Free energy of the Ising antiferromagnet in a field on the four-dimensional hypercubic lattice

The infinite four-dimensional hypercubic lattice has a site at each integer (x,y,z,w). Bonds join sites that differ by (1,0,0,0), (0,1,0,0), (0,0,1,0) or (0,0,0,1). Each site has a spin + or −, and δᵢⱼ is 1 for equal spins and 0 otherwise, while uᵢ is 1 for + and 0 for −. The Boltzmann weight has a factor (4/5)^δᵢⱼ for each bond and (5/3)^uᵢ for each site. Up to a shift of the energy's zero, that is H = −ΣJσᵢσⱼ − hΣσᵢ with βJ = −0.112 and βh = 0.255. Z sums these weights on a box of N sites with free boundaries. Bound p = lim (ln Z)/N, which is −βf per site.

Bounds are rounded outwards (lower ones down, upper ones up). Gaps and percentages come from the printed numbers, unless stated otherwise.

Give the states +, − independent probabilities (4/7, 3/7) on every site. By Gibbs–Bogoliubov, p is at least any state's entropy plus its mean log weight, here 0.6829 + (100/49) ln(4/5) + (4/7) ln(5/3), so p ≥ 0.5194.

Order the sites by w, then z, then y, then x, and write the weight as a product of one factor W per site, which depends on that site and on a few earlier ones, its shield. Summing over the last site turns its W into a number R(shield), and so on backwards, so each site multiplies Z by between min R and max R. Moving a positive factor from some sites in one W to their translates in another leaves p unchanged, and can make R more even. Site 0 is the origin, and its shield is the first k of 1, 2, … = (−1,0,0,0), (0,−1,0,0), (0,0,−1,0), (0,0,0,−1), (1,−1,0,0), (0,1,−1,0), (1,0,−1,0), (0,0,1,−1), (0,1,0,−1), (1,0,0,−1), (1,1,−1,0), (0,1,1,−1), (1,0,1,−1), (1,1,0,−1).

With nothing moved, only the sites that interact with site 0 matter.
W = (4/5)^(δ₀₁ + δ₀₂ + δ₀₃ + δ₀₄) · (5/3)^u₀, so R(++++) = 0.683 + 1 = 1.683, R(+++−) = R(++−+) = R(+−++) = R(−+++) = 0.853 + 0.800 = 1.653, R(+−−−) = R(−+−−) = R(−−+−) = R(−−−+) = 1.333 + 0.512 = 1.845, R(−−−−) = 1.6667 + 0.4096 ≈ 2.076, and otherwise R = 1.707.
Hence, rounding outwards, 1.653 ≤ e^p ≤ 2.077, and 0.502 ≤ p ≤ 0.731.

At k = 4, move factors from 1 to 0; 2 to 0; 3 to 0 and 4 to 0.
W = (4/5)^(δ₀₁ + δ₀₂ + δ₀₃ + δ₀₄) · (5/3)^u₀ · (25/26)^(4u₀ − u₁ − u₂ − u₃ − u₄), so R(++++) = 0.683 + 1.170 = 1.853, R(+++−) = R(++−+) = R(+−++) = R(−+++) = 0.8205 + 0.8999 ≈ 1.720, R(+−−−) = R(−+−−) = R(−−+−) = R(−−−+) = 1.1853 + 0.5325 ≈ 1.718, R(−−−−) = 1.4247 + 0.4096 ≈ 1.834, and otherwise R = 1.678.
Hence, rounding outwards, 1.678 ≤ e^p ≤ 1.853, and 0.517 ≤ p ≤ 0.617.

Next, arbitrary moved factors are optimized for each side separately, the lower one by a local search. The upper bound is then the Markov entropy decomposition, which replaces the entropy per site by that of a site given its shield. Gaps are relative to Δ = p − 0.5023, the gain over uniformly random states, which is 0.0437 at the midpoint of the best bounds.
k | shield states | p ≥ | p ≤ | gap/Δ | time
4 | 16 | 0.524 | 0.613 | 204% | 0.1 s
5 | 32 | 0.524 | 0.589 | 149% | 0.2 s
6 | 64 | 0.524 | 0.584 | 137% | 0.2 s
7 | 128 | 0.527 | 0.572 | 103% | 0.3 s
8 | 256 | 0.528 | 0.568 | 92% | 0.5 s
10 | 1,024 | 0.537 | 0.556 | 43% | 1 s
12 | 4,096 | 0.537 | 0.556 | 43% | 10 s
14 | 16,384 | 0.538 | 0.554 | 37% | 88 s

The Bethe approximation, 0.5434, is not excluded by the bounds. At k = 8, the upper bound is 0.731 with nothing moved, 0.613 with one-site factors, 0.569 with pairs and 0.568 with triples, as with all factors. Leaving one site that doesn't interact with site 0 out of the k = 8 shield raises the unrounded upper bound by these shares of Δ: (1,−1,0,0) 37%, (0,1,−1,0) 21%, (1,0,−1,0) 21%, (0,0,1,−1) 9.1%.

The local distribution that attains the k = 14 upper bound has, uncertified, ⟨δᵢⱼ⟩ = 0.414 and ⟨uᵢ⟩ = 0.560, against 0.510 and 0.571 in the product state. With the weight (5/3)^(uᵢ) changed to w^(uᵢ), w = 5/4 gives p ≤ 0.398 and w = 20/9 gives p ≤ 0.720. As p is convex in ln w, with slope ⟨uᵢ⟩, chords to p ≥ 0.538 prove 0.48 ≤ ⟨uᵢ⟩ ≤ 0.64, averaged over sites.